A sum of squares for an Ising–XXZ model on a triangle

Each site has a spin ½ with Pauli matrices X, Y, Z, and a string is a product of these. Enclose the lowest eigenvalue E₀ of
  (a) H = Z₁Z₂ + Z₁Z₃ + Z₂Z₃ + X₁X₃ + Y₁Y₃
  (b) H = −Z₁Z₂ − 4Z₁Z₃ − Z₂Z₃ + 4X₁X₂ + 4Y₁Y₂

Bounds are rounded outwards (lower ones down, upper ones up). Unless stated otherwise, percentages come from the rounded numbers as printed.

(a) Giving each term its own lowest eigenvalue, E₀ ≥ −5. The aim is to write the energy as a constant plus squares A†A, whose means cannot be negative. H is unchanged by the site permutation (1 3). Average the ground state over the group that this generates, and write ≃ between operators that then have equal means. Then H ≃ 2Z₁Z₂ + Z₁Z₃ + X₁X₃ + Y₁Y₃. In A†A, two strings with real coefficients leave a cross term only if they commute, and a relative factor i reverses that. Take
  A₁ = X₁X₃ − Y₁Y₃ − iY₁Z₂X₃ − iX₁Z₂Y₃
    A₁†A₁ = 4 + 4Z₁Z₃ + 4Z₁Z₂ + 4Z₂Z₃ ≃ 4 + 4Z₁Z₃ + 8Z₁Z₂
Let W = A₁†A₁, and compare it with the energy term by term:
operator | coefficient in W | in 4H
Z₁Z₂ | 8 | 8
Z₁Z₃ | 4 | 4
X₁X₃ | 0 | 4
Y₁Y₃ | 0 | 4
1 | 4 | 0
So 4H ≃ W − 4 + 4X₁X₃ + 4Y₁Y₃. As ⟨W⟩ ≥ 0 and no string's mean exceeds 1 in size, E₀ ≥ (−4 − 4 − 4)/4 = −3.

For an upper bound, take the state (unnormalized, with Z = 1 on ↑):
  |↑↓↓⟩ − |↓↓↑⟩ on sites 1, 2 and 3, with ⟨X₁X₃⟩ = ⟨Y₁Y₃⟩ = ⟨Z₁Z₃⟩ = −1, ⟨Z₁Z₂⟩ = ⟨Z₂Z₃⟩ = 0
This gives ⟨H⟩ = −1 − 1 − 1 = −3. The bounds meet, so E₀ = −3.

(b) Term by term, E₀ ≥ −14. Take
  A₁ = 6X₁ + 3X₂ + 2iZ₁Y₂ + 2iY₁Z₃
    A₁†A₁ = 53 + 36X₁X₂ + 24Y₁Y₂ − 24Z₁Z₃ − 12Z₁Z₂
  A₂ = 4Y₁ + 3Y₂ − 3iX₁Z₃ − 2iX₂Z₃
    A₂†A₂ = 38 + 24Y₁Y₂ − 24Z₁Z₃ − 12Z₂Z₃ + 12X₁X₂
Let W = A₁†A₁ + A₂†A₂:
operator | in W | in 12H
Z₁Z₂ | −12 | −12
Z₁Z₃ | −24 − 24 = −48 | −48
Z₂Z₃ | −12 | −12
X₁X₂ | 36 + 12 = 48 | 48
Y₁Y₂ | 24 + 24 = 48 | 48
1 | 53 + 38 = 91 | 0
So 12H = W − 91. As ⟨W⟩ ≥ 0, E₀ ≥ −91/12 ≥ −7.5834.

For an upper bound, take the state:
  3|↑↓↑⟩ − 2|↓↑↑⟩ on sites 1, 2 and 3, with ⟨X₁X₂⟩ = ⟨Y₁Y₂⟩ = −12/13, ⟨Z₁Z₂⟩ = −1, ⟨Z₁Z₃⟩ = 5/13, ⟨Z₂Z₃⟩ = −5/13
This gives ⟨H⟩ = 1 − 4·(5/13) + 5/13 + 4·(−12/13) + 4·(−12/13) = −98/13 ≤ −7.5384.

Hence −7.5834 ≤ E₀ ≤ −7.5384, a gap of 0.60% of the trial energy's depth below the spectrum's mean (at 0). Numerically (uncertified) E₀ ≈ −7.5440, so the lower bound has 88% of the slack. Of the unrounded lower bound's slack in the ground state, in shares rounded to add up, the squares in turn hold 83%, 17%.